Casimir bounds for Cu₁₅ as an elongated triangular cupola

All 15 sites are Cu²⁺ (s = 1/2). H = Σ J Sᵢ·Sⱼ over 27 bonds (model values, cm⁻¹):
J = 10 on the path 1–2–…–6, the path 7–8–…–12, 1–6, 1–7, 1–13, 2–8, 2–13, 3–9, 3–14, 4–10, 4–14, 5–11, 5–15, 6–12, 6–15, 7–12, 13–14, 13–15, 14–15
Bound E₀, the lowest of its 32,768 energies, by splitting H into solvable pieces.

Bounds, including those in the coupled state's steps, are rounded outwards (lower ones down, upper ones up). Gaps, the slack and its shares come from the printed numbers.

If H is a sum of pieces, E₀ is at least the sum of their lowest eigenvalues. S(A) sums the spins on the sites A, so S(A)² = Σ s(s+1) + 2Σ Sᵢ·Sⱼ. Two such spins of sizes a and b, coupled to c (written a ⊗ b → c), have S(A)·S(B) = [c(c+1) − a(a+1) − b(b+1)]/2. Images are under the 6 symmetries generated by (1 2)(3 6)(4 5)(7 8)(9 12)(10 11)(14 15) and (1 3 5)(2 4 6)(7 9 11)(8 10 12)(13 14 15).

Minimizing each bond, E₀ ≥ −27×10×(1/2)×(1/2 + 1) = −202.5. That would need S₁·S(2,6,7,13) = −4×0.75 = −3, below its minimum −1.5.

A star is a site with some of its neighbours. A linear program shares the couplings among stars:
  5 S₁·S(2,6,7,13) ≥ −5×(1/2)×(2 + 1) = −7.5 [6 images]
  5 S₁₃·S(1,2,14,15) ≥ −5×(1/2)×(2 + 1) = −7.5; likewise S₁₄·S(3,4,13,15) and S₁₅·S(5,6,13,14)
  5 S₇·S(1,8,12) ≥ −5×(1/2)×(3/2 + 1) = −6.25 [6 images]
Pairs in several pieces get their full J: 2×5 = 10 on 1–2, 1–6, 1–7, 1–13, 7–8, 7–12, 13–14 (and pairs equivalent by symmetry). So E₀ ≥ −6×7.5 − 3×7.5 − 6×6.25 = −105. No weights do better: ⟨Sᵢ·Sⱼ⟩ = −0.25 on 1–2, 1–7, 1–13, 7–8; −0.75 on 1–6, 7–12; −0.5 on 13–14 (and images) obeys all such inequalities at this energy. But it makes S(13,14,15)² = 2.25 + 2×(−3×0.5) = −0.75, below its minimum 0.75.

Adding triangles:
  5 S₇·S(1,8,12) ≥ −5×(1/2)×(3/2 + 1) = −6.25 [6 images]
  5 S₁·S(6,7) ≥ −5×(1/2)×(1 + 1) = −5; likewise S₂·S(3,8), S₃·S(2,9), S₄·S(5,10), S₅·S(4,11) and S₆·S(1,12)
  5 S(1,2,13)² ≥ 5×(1/2)×(3/2) = 3.75; likewise S(3,4,14)² and S(5,6,15)²
  5 S(13,14,15)² ≥ 5×(1/2)×(3/2) = 3.75
Pairs in several pieces get their full J: 2×5 = 10 on 1–6, 1–7, 7–8, 7–12 (and pairs equivalent by symmetry). Subtract the squares' s(s+1) terms, 60×0.75 = 45. So E₀ ≥ −6×6.25 − 6×5 + 3×3.75 + 3.75 − 45 = −97.5. Bicliques such as S(1,8)·S(2,7) gain nothing.

S(A)², S(B)² and S(A)·S(B) commute, so mixed pieces are solvable too, bonded or not:
  (120/37) S₁·S(2,6,7,13) + (15/37) S(2,6,7,13)² is least at 1/2 ⊗ 2 → 3/2: (120/37)×(−3/2) + (15/37)×6 = −90/37 [6 images]
  −(30/37) S(1,13)·S(2,3,8) + (15/74) S(1,13)² + (10/37) S(2,3,8)² is least at 1 ⊗ 3/2 → 5/2: −(30/37)×(3/2) + (15/74)×2 + (10/37)×(15/4) = 15/74 [6 images]
  (45/37) S₁·S(6,7,13) ≥ −(45/37)×(1/2)×(3/2 + 1) = −225/148 [6 images]
  5 S₇·S(1,8,12) ≥ −5×(1/2)×(3/2 + 1) = −25/4 [6 images]
  (95/37) S(1,2,13)² ≥ (95/37)×(1/2)×(3/2) = 285/148; likewise S(3,4,14)² and S(5,6,15)²
  5 S(13,14,15)² ≥ 5×(1/2)×(3/2) = 15/4
  −(50/37) S₁·S₁₂ ≥ −(50/37)×(1/2)×(1/2) = −25/74; likewise S₂·S₉, S₃·S₈, S₄·S₁₁, S₅·S₁₀ and S₆·S₇
Pairs in several pieces get their full J: 190/37 + 2×120/37 − 2×30/37 = 10 on 1–2; 30/37 − 30/37 = 0 on 1–3, 1–8, 1–15, 7–13; 2×120/37 + 2×45/37 + 2×20/37 = 10 on 1–6; 5 + 120/37 + 45/37 + 20/37 = 10 on 1–7; 30/37 + 20/37 − 50/37 = 0 on 1–12; 190/37 + 120/37 + 45/37 + 30/37 + 15/37 − 30/37 = 10 on 1–13; 2×5 = 10 on 7–8, 7–12 (and pairs equivalent by symmetry). Subtract the squares' s(s+1) terms, (2040/37)×(3/4) = 1530/37. So E₀ ≥ −6×90/37 + 6×15/74 − 6×225/148 − 6×25/4 + 3×285/148 + 15/4 − 6×25/74 − 1530/37 = −6945/74.

Any state's mean energy bounds E₀ from above. A collinear state with 2, 4, 6, 7, 9, 11, 13 down frustrates 2–13, 3–14, 5–15, 14–15 and gives −23×2.5 + 4×2.5 = −47.5. In a coupled state Sᵢ acts as gᵢS(A) (projection theorem), with g = 1 at first. Joining A to B adds the energy K times the product S(A)·S(B), where K = Σ J gᵢgⱼ over the bonds between them:
  Align S(1,8,12) to 3/2: g = 1/3.
  Align S(4,9,11) to 3/2: g = 1/3.
  S₁₄ with S₁₅, 1/2 ⊗ 1/2 → 0: product (0 − 0.75 − 0.75)/2 = −0.75, K = 10, energy −7.5.
  S(1,8,12) with S₇, 3/2 ⊗ 1/2 → 1: product (2 − 3.75 − 0.75)/2 = −1.25, K = 3×10×(1/3) = 10, energy −12.5; g scales by (3.75 − 1.25)/2 = 5/4 and −1/4.
  S(1,7,8,12) with S₅, 1 ⊗ 1/2 → 3/2: product (3.75 − 2 − 0.75)/2 = 0.5, K = 0, energy 0; g scales by (2 + 0.5)/3.75 = 2/3 and 1/3.
  S(4,9,11) with S₁₀, 3/2 ⊗ 1/2 → 1: product (2 − 3.75 − 0.75)/2 = −1.25, K = 3×10×(1/3) = 10, energy −12.5; g scales by (3.75 − 1.25)/2 = 5/4 and −1/4.
  S(1,5,7,8,12) with S₆, 3/2 ⊗ 1/2 → 1: product (2 − 3.75 − 0.75)/2 = −1.25, K = 2×10×(5/18) + 10×(1/3) = 80/9, energy −100/9; g scales by (3.75 − 1.25)/2 = 5/4 and −1/4.
  S(1,5,6,7,8,12) with S₃, 1 ⊗ 1/2 → 3/2: product (3.75 − 2 − 0.75)/2 = 0.5, K = 0, energy 0; g scales by (2 + 0.5)/3.75 = 2/3 and 1/3.
  S(1,3,5,6,7,8,12) with S(4,9,10,11), 3/2 ⊗ 1 → 1/2: product (0.75 − 3.75 − 2)/2 = −2.5, K = 2×10×(1/3)×(5/12) + 2×10×(5/18)×(5/12) + 2×10×(25/108)×(5/12) = 2275/324, energy < −17.554; g scales by (3.75 − 2.5)/0.75 = 5/3 and −2/3.
  S(1,3…12) with S₁₃, 1/2 ⊗ 1/2 → 1: product (2 − 0.75 − 0.75)/2 = 0.25, K = 10×(125/324) = 625/162, energy 625/648; g scales by 1/2 and 1/2.
  S(1,3…13) with S₂, 1 ⊗ 1/2 → 1/2: product (0.75 − 2 − 0.75)/2 = −1, K = 2×10×(125/648) + 10×(5/18) + 10×(1/2) = 1885/162, energy −1885/162.
So E₀ ≤ −7.5 − 2×12.5 − 100/9 − 17.554 + 625/648 − 1885/162 < −71.836, with S = 1/2 carried by S(1…13).

method | certified E₀ | relative gap to −81.266
27 bonds | ≥ −202.500 | 149%
+ 123 stars | ≥ −105.000 | 29%
+ 4 triangles | ≥ −97.500 | 20%
+ 9 bicliques | ≥ −97.500 | 20%
34 pieces as above | ≥ −93.852 | 15%
best mixed pieces found on pairs, ≤ 6 connected sites, stars or bicliques (0.2 s) | ≥ −93.462 | 15%
SDP, ⟨O†O⟩ ≥ 0 for O linear in the spins (21 moments, <0.1 s) | ≥ −154.398 | 90%
SDP, O quadratic (735 moments, 1 s) | ≥ −84.839 | 4.4%
collinear | ≤ −47.500 | 42%
coupled | ≤ −71.836 | 12%
matrix-product state (70 multiplets kept, S = 1/2, 1 s) | ≤ −81.266 | 0

Uncertified ⟨Sᵢ·Sⱼ⟩, averaged over images, in the matrix-product state (coupled state in brackets): −0.236 (−0.319) on 1–2, −0.399 (−0.305) on 1–6, −0.420 (−0.335) on 1–7, −0.146 (−0.067) on 1–13, −0.312 (−0.358) on 7–8, −0.405 (−0.358) on 7–12, −0.225 (−0.250) on 13–14. The last split's slack, −81.266 + 93.852 = 12.586, divides among its pieces by how far their means in that state (from unrounded correlations) exceed their minima:
piece | mean | minimum | share with images
(95/37) S(1,2,13)² | 3.07 | 285/148 | 27%
5 S₇·S(1,8,12) | −5.68 | −6.25 | 27%
(45/37) S₁·S(6,7,13) | −1.17 | −225/148 | 17%
−(30/37) S(1,13)·S(2,3,8) + (15/74) S(1,13)² + (10/37) S(2,3,8)² | 0.49 | 15/74 | 14%
(120/37) S₁·S(2,6,7,13) + (15/37) S(2,6,7,13)² | −2.265 | −90/37 | 8%
5 S(13,14,15)² | 4.49 | 3.75 | 6%
−(50/37) S₁·S₁₂ | −0.299 | −25/74 | 2%
Rounding makes the shares total 101%.